Certifying the spin gap of a C₁₀H₁₀ non-Kekulé diradical with one pentagon in the Hubbard model

The molecule is C₁₀H₁₀, with the SMILES [CH2]C([CH2])=CC=C1C=CC=C1. Its 10 carbons, numbered in that order, have one π orbital each, and the 10 bonds are 1–2–3, 4–5–…–10, 2–4 and 6–10. The Hamiltonian is H = −t Σ hᵢⱼ + U Σ nᵢ↑nᵢ↓, where hᵢⱼ = Σσ (c†ᵢσ cⱼσ + h.c.) hops along a bond. Here t = 1 and U = 4, so energies are in units of t.

For 10 π electrons in this finite lattice model, E(S) is the lowest energy with total spin S. Which spin lies lowest, and by how much?

Bounds are rounded outwards (lower ones down, upper ones up). Gaps and ratios come from the rounded numbers.

The Hückel levels are −2.182, −1.814, −1.114, −0.618, −0.358, 0, 0.731, 1.618, 1.693 and 2.044, so 10 free electrons close a shell below a gap of 0.358. Atom by atom, the frontier orbitals are (0.28, 0.10, 0.28, −0.52, −0.28, 0.41, 0.22, −0.34, −0.34, 0.22) at −0.358 and (0.71, 0, −0.71, 0, 0, 0, 0, 0, 0, 0) at 0. The odd ring on atoms 6, 7, 8, 9 and 10 puts the graph outside Lieb's theorem. The table has the first four of the six possible spins.

S | multiplets | free electrons | E(S) ≤ (Lanczos vector)
0 | 19,404 | −12.17 | −5.268
1 | 29,700 | −11.81 | −5.364
2 | 12,375 | −10.47 | −4.783
3 | 1,925 | −7.73 | −3.531

The trial states suggest Δ = E(0) − E(1) ≈ 0.096, but a positive lower bound on Δ needs a lower bound on E(0) above −5.364. We minimize ⟨H⟩ over moments for which ⟨A†B⟩ is a positive semidefinite matrix, and verify the dual solution in interval arithmetic. The sector enters as ⟨A†Z⟩ = 0 for Z = Σnᵢ − 10 and the total Sᶻ − S and S⁺, which annihilate a multiplet's top state. Moments are averaged over the four permutations of the atoms that preserve H. Rung 0 draws A and B from 1, cᵢσ, nᵢ, nᵢ↑nᵢ↓, cᵢ↑cᵢ↓ and the spins Sᵢ, and each later rung adds a family, all together with adjoints, spin-rotated images and i ↔ j.

rung | added | moments | seconds | E(0) ≥ | E(1) ≥ | Δ ≥ | Δ ≤
0 | – | 186 and 337 | 0.3 | −11.687 | −11.684 | −6.323 | 6.416
1 | nᵢ↓cᵢ↑ on the 10 atoms | 258 and 481 | 0.5 | −6.579 | −6.267 | −1.215 | 0.999
2 | Sᶻᵢcⱼ↑ + S⁻ᵢcⱼ↓ on the 10 bonds | 495 and 975 | 1.8 | −5.888 | −5.766 | −0.524 | 0.498
3 | Sᶻᵢcₖ↑ + S⁻ᵢcₖ↓ on the 12 pairs i, k two bonds apart | 911 and 1915 | 8.2 | −5.614 | −5.601 | −0.250 | 0.333
4 | c†c and cc on all 45 pairs (the D, Q and G conditions) | 1824 and 4364 | 96 | −5.559 | −5.555 | −0.195 | 0.287

No rung proves Δ > 0: the last leaves 0.291 between the bounds on E(0), which is 3.0 times the expected gap. The differences of each rung's two lower bounds, −0.312, −0.122, −0.013 and −0.004 from rung 1 on, are only estimates, and rungs 1, 2, 3 and 4 have the sign opposite to the trial states'.

Fixing Sᶻ = 0 alone could never prove this order, since the triplet has such a component too. At rung 3 the bound with no condition on the spin is −5.656, against −5.614 for S = 0.

Some uncertified moments at rung 4, beside the symmetry-averaged trial states', are:

moment | S = 0, optimum | S = 0, trial | S = 1, optimum | S = 1, trial
⟨Sᶻ₁⟩ | 0.000 | 0.000 | 0.341 | 0.360
⟨Sᶻ₂⟩ | 0.000 | 0.000 | −0.116 | −0.151
⟨Sᶻ₄⟩ | 0.000 | 0.000 | 0.166 | 0.250
⟨Sᶻ₅⟩ | 0.000 | 0.000 | −0.053 | −0.128
⟨Sᶻ₆⟩ | 0.000 | 0.000 | 0.096 | 0.211
⟨Sᶻ₇⟩ | 0.000 | 0.000 | 0.044 | −0.051
⟨Sᶻ₈⟩ | 0.000 | 0.000 | 0.069 | 0.100
⟨h₁₂⟩ | 0.949 | 0.980 | 0.934 | 0.955
⟨h₂₄⟩ | 0.774 | 0.691 | 0.795 | 0.762
⟨h₄₅⟩ | 1.144 | 1.220 | 1.057 | 1.013
⟨h₅₆⟩ | 0.853 | 0.714 | 0.937 | 1.004
⟨h₆₇⟩ | 0.815 | 0.951 | 0.769 | 0.649
⟨h₇₈⟩ | 0.990 | 0.557 | 1.061 | 1.273
⟨h₈₉⟩ | 0.870 | 1.302 | 0.808 | 0.569
electrons per orbital at −0.618 | 1.404 | 1.020 | 1.470 | 1.666
electrons per orbital at −0.358 | 1.255 | 1.546 | 1.154 | 1.000
electrons per orbital at 0.000 | 0.996 | 1.000 | 0.999 | 1.000
electrons per orbital at 0.731 | 0.370 | 0.433 | 0.410 | 0.407

For other values of U the first rungs give these lower bounds on Δ.

U | E(1) ≤ | E(0) ≤ | difference | rung 1 | rung 2 | rung 3
1 | −9.661 | −9.701 | −0.040 | −0.413 | −0.174 | −0.096
2 | −7.865 | −7.711 | 0.154 | −0.767 | −0.310 | −0.139
8 | −3.062 | −3.015 | 0.047 | −1.195 | −0.477 | −0.204
16 | −1.595 | −1.571 | 0.024 | −0.786 | −0.275 | −0.098